Is the CCSD density matrix that of any state? Nitryl chloride (NO₂Cl) with N–O1 at 1.7 Å, (8e, 8o)

The model geometry is planar C2v, with these bond lengths in Å: N–Cl 1.88; each N–O 1.18. Angle: O1–N–O2 133°. From there N–O1 is set to 1.7 Å, the pieces moving rigidly. H is the Coulomb Hamiltonian of 8 electrons in the 8 natural orbitals of a ¹A′ CASSCF/cc-pVDZ solution, with 16 inner orbitals (13 a′, 3 a″) kept full. This finite model is defined by its integrals in double precision, and its lower bounds say nothing about the continuum.

Orbitals (Cs labels; main atomic weights):
1 (a′): σ(N–O2); O2 2p 52%, N 2s 34%
2 (a′): σ(N–Cl); N 2p 35%, Cl 3p 33%, N 2s 22%
3 (a′): σ(N–O1); O1 2p 38%, N 2p 31%
4 (a″): mixed π; O1 2p 74%, N 2p 14%
5 (a″): π*(N–O); N 2p 44%, O2 2p 27%
6 (a′): σ*(N–O1); O1 2p 56%, N 2s 16%
7 (a′): σ*(N–Cl); N 2p 44%, Cl 3p 37%
8 (a′): σ*(N–O2); N 2p 34%, O2 2p 34%

The determinant Φ with occupations |22220000⟩ lies at −663.3285 hartree. E is H's lowest singlet eigenvalue, in millihartree (mEh) from there, and −E will be called the correlation energy. Which positivity conditions do the CCSD moments break, and does that take the CCSD energy below E?

Energy bounds are rounded outwards (lower ones down, upper ones up), and the Hartree–Fock, MP2, CCSD and CCSD(T) energies towards E. The bounds' gaps, and the percentages that follow, come from the printed numbers.

⟨H⟩ is linear in the one- and two-electron density matrices (the moments), so its minimum under conditions that every state obeys is a lower bound, here certified in interval arithmetic. The minimizing moments are called the optimum. With annihilators a, occupations n = a†a and their total N, ⟨B†B⟩ ≥ 0 for any linear combination B of monomials aa (D), a†a† (Q) or a†a (G). For aaa (T1) or a†aa (T2), the three-electron terms cancel in ⟨B†B + BB†⟩ ≥ 0. The moments are spin-invariant, and obey the sum rules ⟨X(N − 8)⟩ = ⟨XS_z⟩ = 0 for X = 1 or a†a.

Full CI (924 ¹A′ functions) gives a state Ψ with the leading weights |22220000⟩ 0.807, |22202000⟩ 0.056, |22111100⟩ 0.045, |22020200⟩ 0.020, |22002200⟩ 0.0085, |22102100⟩ 0.0063. Ψ proves E ≤ −211.32 and is numerically exact, so a lower bound's gap to that is its own slack. MP2, CCSD (iterated from the CISD amplitudes) and CCSD(T) are floating-point values for the same H, on the restricted Hartree–Fock solution that Φ relaxes to. Its HOMO–LUMO gap is 0.54 hartree. In mEh from Φ, it lies at −58.01, MP2 at −131.77, CCSD at −198.62 and CCSD(T) at −207.72. Counted from Hartree–Fock, as is usual, the correlation energy would be only 153.31 mEh, and the shares of −E below would be 1.4 times as large.

The CCSD moments are symmetrized matrix elements between its left (Λ) and right states. They obey the sum rules and give its energy, but since the two states differ, squares need not be positive. Like the optima, they are uncertified. In this selection, n with no arrow counts both spins, and S is an orbital's spin.
rounded mean of | Ψ | CCSD | DQG+T1+T2 | DQG
n₁ | 1.986 | 1.986 | 1.985 | 1.977
n₂ | 1.947 | 1.953 | 1.944 | 1.936
n₃ | 1.855 | 1.883 | 1.847 | 1.846
n₄ | 1.785 | 1.880 | 1.779 | 1.760
n₅ | 0.211 | 0.111 | 0.215 | 0.224
n₆ | 0.146 | 0.117 | 0.155 | 0.164
n₇ | 0.056 | 0.054 | 0.059 | 0.070
n₈ | 0.016 | 0.015 | 0.016 | 0.023
a†₅↑a†₅↓a₄↓a₄↑ | −0.235 | −0.143 | −0.233 | −0.250
a†₆↑a†₆↓a₃↓a₃↑ | −0.152 | −0.112 | −0.158 | −0.177
a†₇↑a†₇↓a₂↓a₂↑ | −0.086 | −0.086 | −0.086 | −0.082
S₄·S₅ | −0.030 | −0.042 | −0.032 | −0.026
S₃·S₆ | −0.027 | −0.036 | −0.026 | −0.032

An eigenvalue is the least value of a condition's mean square over B with coefficients of norm 1. For the CCSD moments:
condition | eigenvalue | its operator B
D | −0.0049 | 0.45 a₆↓a₅↑ + 0.45 a₆↑a₅↓ − 0.37 a₅↓a₃↑ − 0.37 a₅↑a₃↓ − 0.37 a₆↓a₄↑ + …
Q | −0.0047 | 0.65 a†₃↑a†₄↑ + 0.51 a†₄↑a†₆↑ + 0.48 a†₃↑a†₅↑ − 0.23 a†₂↑a†₅↑ − 0.11 a†₂↑a†₄↑ + …
G | −0.010 | 0.51 a†₄↑a₅↑ + 0.51 a†₄↓a₅↓ − 0.44 a†₃↑a₆↑ − 0.44 a†₃↓a₆↓ + 0.10 a†₂↑a₆↑ + …
T1 | −0.0053 | 0.69 a₆↑a₄↓a₄↑ − 0.47 a₅↓a₄↑a₃↑ + 0.32 a₅↑a₄↓a₃↑ + 0.29 a₇↑a₄↓a₄↑ − 0.19 a₆↑a₅↑a₄↓ + …
T2 | −0.016 | 0.46 n₅↑a₄↑ + 0.41 a†₃↓a₆↓a₄↑ + 0.32 a†₃↑a₆↑a₄↑ − 0.26 a†₄↓a₅↓a₄↑ + 0.26 n₄↑a₅↑ + …

CCSD violates D, for example on orbitals 4 [mixed π] and 5 [π*(N–O)]. Take B₁ = a₄↓a₄↑ and B₂ = a₅↓a₅↑.
rounded mean of | Ψ | CCSD
B₁†B₁ = n₄↑n₄↓ | 0.8637 | 0.9054
B₂†B₂ = n₅↑n₅↓ | 0.0769 | 0.0206
B₁†B₂ = a†₄↑a†₄↓a₅↓a₅↑ | −0.2352 | −0.1429
In the last column the cross term's size exceeds the Cauchy–Schwarz limit √(0.9054×0.0206) = 0.1366. For B = B₁ + 6B₂, ⟨B†B⟩ = 0.9054 + 36×0.0206 − 12×0.1429 = −0.0678, against 0.8097 in Ψ.

CCSD violates Q, for example on orbitals 4 [mixed π], 5 [π*(N–O)] and 6 [σ*(N–O1)]. Take B₁ = a†₅↑a†₅↓, B₂ = a†₆↑a†₆↓ and B₃ = a†₄↑a†₄↓.
rounded mean of | Ψ | CCSD
B₁†B₁ = (1−n₅↑)(1−n₅↓) = 1 − n₅↑ − n₅↓ + n₅↑n₅↓ | 0.8661 | 0.9098
B₂†B₂ = (1−n₆↑)(1−n₆↓) = 1 − n₆↑ − n₆↓ + n₆↑n₆↓ | 0.8920 | 0.9038
B₃†B₃ = (1−n₄↑)(1−n₄↓) = 1 − n₄↑ − n₄↓ + n₄↑n₄↓ | 0.0792 | 0.0250
B₁†B₂ = a₅↓a₅↑a†₆↑a†₆↓ = a†₆↑a†₆↓a₅↓a₅↑ | 0.0176 | 0.0160
B₁†B₃ = a₅↓a₅↑a†₄↑a†₄↓ = a†₄↑a†₄↓a₅↓a₅↑ | −0.2352 | −0.1429
B₂†B₃ = a₆↓a₆↑a†₄↑a†₄↓ = a†₄↑a†₄↓a₆↓a₆↑ | −0.0553 | −0.0750
For B = 2B₁ + B₂ + 11B₃, the last column gives ⟨B†B⟩ = 4×0.9098 + 0.9038 + 121×0.0250 + 4×0.0160 − 44×0.1429 − 22×0.0750 = −0.3056, against 2.4446 in Ψ.

CCSD violates G, for example on orbitals 3 [σ(N–O1)], 4 [mixed π], 5 [π*(N–O)] and 6 [σ*(N–O1)]. Take B₁ = a†₅↑a₄↓, B₂ = a†₆↑a₃↓ and B₃ = a†₄↑a₅↓.
rounded mean of | Ψ | CCSD
B₁†B₁ = n₄↓(1−n₅↑) = n₄↓ − n₄↓n₅↑ | 0.8669 | 0.9071
B₂†B₂ = n₃↓(1−n₆↑) = n₃↓ − n₃↓n₆↑ | 0.8931 | 0.9016
B₃†B₃ = (1−n₄↑)n₅↓ = n₅↓ − n₄↑n₅↓ | 0.0800 | 0.0222
B₁†B₂ = a†₄↓a₅↑a†₆↑a₃↓ = −a†₄↓a†₆↑a₅↑a₃↓ | 0.0224 | 0.0138
B₁†B₃ = a†₄↓a₅↑a†₄↑a₅↓ = −a†₄↑a†₄↓a₅↓a₅↑ | 0.2352 | 0.1429
B₂†B₃ = a†₃↓a₆↑a†₄↑a₅↓ = −a†₃↓a†₄↑a₆↑a₅↓ | 0.0591 | 0.0537
For B = 2B₁ + B₂ − 12B₃, the last column gives ⟨B†B⟩ = 4×0.9071 + 0.9016 + 144×0.0222 + 4×0.0138 − 48×0.1429 − 24×0.0537 = −0.3660, against 3.2623 in Ψ.

CCSD violates T1, for example on orbitals 3 [σ(N–O1)], 4 [mixed π], 5 [π*(N–O)], 6 [σ*(N–O1)] and 7 [σ*(N–Cl)]. Take B₁ = a₇↑a₆↑a₄↑ and B₂ = a₇↑a₅↑a₃↑ (braces are anticommutators).
rounded mean of | Ψ | CCSD
{B₁†, B₁} = n₄↑n₆↑n₇↑ + (1−n₄↑)(1−n₆↑)(1−n₇↑) = 1 − n₄↑ − n₆↑ − n₇↑ + n₄↑n₆↑ + n₄↑n₇↑ + n₆↑n₇↑ | 0.0793 | 0.0423
{B₂†, B₂} = n₃↑n₅↑n₇↑ + (1−n₃↑)(1−n₅↑)(1−n₇↑) | 0.0387 | 0.0337
{B₁†, B₂} = [n₇↑ + (1−n₇↑)]a†₄↑a†₆↑a₅↑a₃↑ = a†₄↑a†₆↑a₅↑a₃↑ | −0.0455 | −0.0396
In the last column the cross term's size exceeds the Cauchy–Schwarz limit √(0.0423×0.0337) = 0.0378. For B = B₁ + B₂, ⟨B†B + BB†⟩ = 0.0423 + 0.0337 − 2×0.0396 = −0.0032, against 0.0270 in Ψ.

CCSD violates T2, for example on orbitals 3 [σ(N–O1)], 4 [mixed π], 5 [π*(N–O)], 6 [σ*(N–O1)] and 7 [σ*(N–Cl)]. Take B₁ = a†₅↓a₇↑a₄↑, B₂ = a†₅↓a₆↑a₄↑ and B₃ = a†₄↓a₄↑a₃↑.
rounded mean of | Ψ | CCSD
{B₁†, B₁} = n₄↑(1−n₅↓)n₇↑ + (1−n₄↑)n₅↓(1−n₇↑) = n₅↓ − n₄↑n₅↓ + n₄↑n₇↑ − n₅↓n₇↑ | 0.0997 | 0.0472
{B₂†, B₂} = n₄↑(1−n₅↓)n₆↑ + (1−n₄↑)n₅↓(1−n₆↑) | 0.0905 | 0.0372
{B₃†, B₃} = n₃↑n₄↑(1−n₄↓) + (1−n₃↑)(1−n₄↑)n₄↓ | 0.0133 | 0.0179
{B₁†, B₂} = [n₄↑(1−n₅↓) − (1−n₄↑)n₅↓]a†₇↑a₆↑ = (n₄↑ − n₅↓)a†₇↑a₆↑ | −0.0081 | −0.0073
{B₁†, B₃} = −[n₄↑ + (1−n₄↑)]a†₄↓a†₇↑a₅↓a₃↑ = −a†₄↓a†₇↑a₅↓a₃↑ | 0.0064 | 0.0072
{B₂†, B₃} = −[n₄↑ + (1−n₄↑)]a†₄↓a†₆↑a₅↓a₃↑ = −a†₄↓a†₆↑a₅↓a₃↑ | 0.0231 | 0.0258
For B = B₁ + 2B₂ − 3B₃, the last column gives ⟨B†B + BB†⟩ = 0.0472 + 4×0.0372 + 9×0.0179 − 4×0.0073 − 6×0.0072 − 12×0.0258 = −0.0249, against 0.2334 in Ψ.

The lower bounds L are:
conditions | L | gap over −E | seconds
DQ | −1225.08 | 480% | 0.3
DQG | −241.58 | 14% | 0.4
DQG+T1 | −223.83 | 5.9% | 0.7
DQG+T1+T2 | −214.34 | 1.4% | 4.5
Each comes with an identity ⟨H⟩ − L = a sum of squares, which holds for any moments that obey the sum rules. Split by condition, the certificates found give, in mEh:
certificate | moments | D | Q | G | T1 | T2 | rounding | ⟨H⟩ − L
DQ | Ψ | 525.75 | 488.00 | – | – | – | 0.01 | 1013.76
DQ | CCSD | 545.45 | 481.01 | – | – | – | 0.00 | 1026.46
DQG | Ψ | 3.10 | 4.75 | 22.40 | – | – | 0.01 | 30.26
DQG | CCSD | 3.31 | 6.44 | 33.21 | – | – | 0.00 | 42.96
DQG+T1 | Ψ | 0.98 | 1.22 | 4.68 | 5.61 | – | 0.02 | 12.51
DQG+T1 | CCSD | 1.52 | 1.62 | 15.55 | 6.52 | – | 0.00 | 25.21
DQG+T1+T2 | Ψ | 0.02 | 0.11 | 1.20 | 0.02 | 1.65 | 0.02 | 3.02
DQG+T1+T2 | CCSD | 0.07 | 0.99 | 5.65 | 0.04 | 8.97 | 0.00 | 15.72

CCSD is at least 12.70 mEh above E (about 6.0% of −E), although no state has its moments. CCSD(T) is at least 3.60 mEh above E (about 1.7% of −E). MP2 is at least 79.55 mEh above E (about 38% of −E).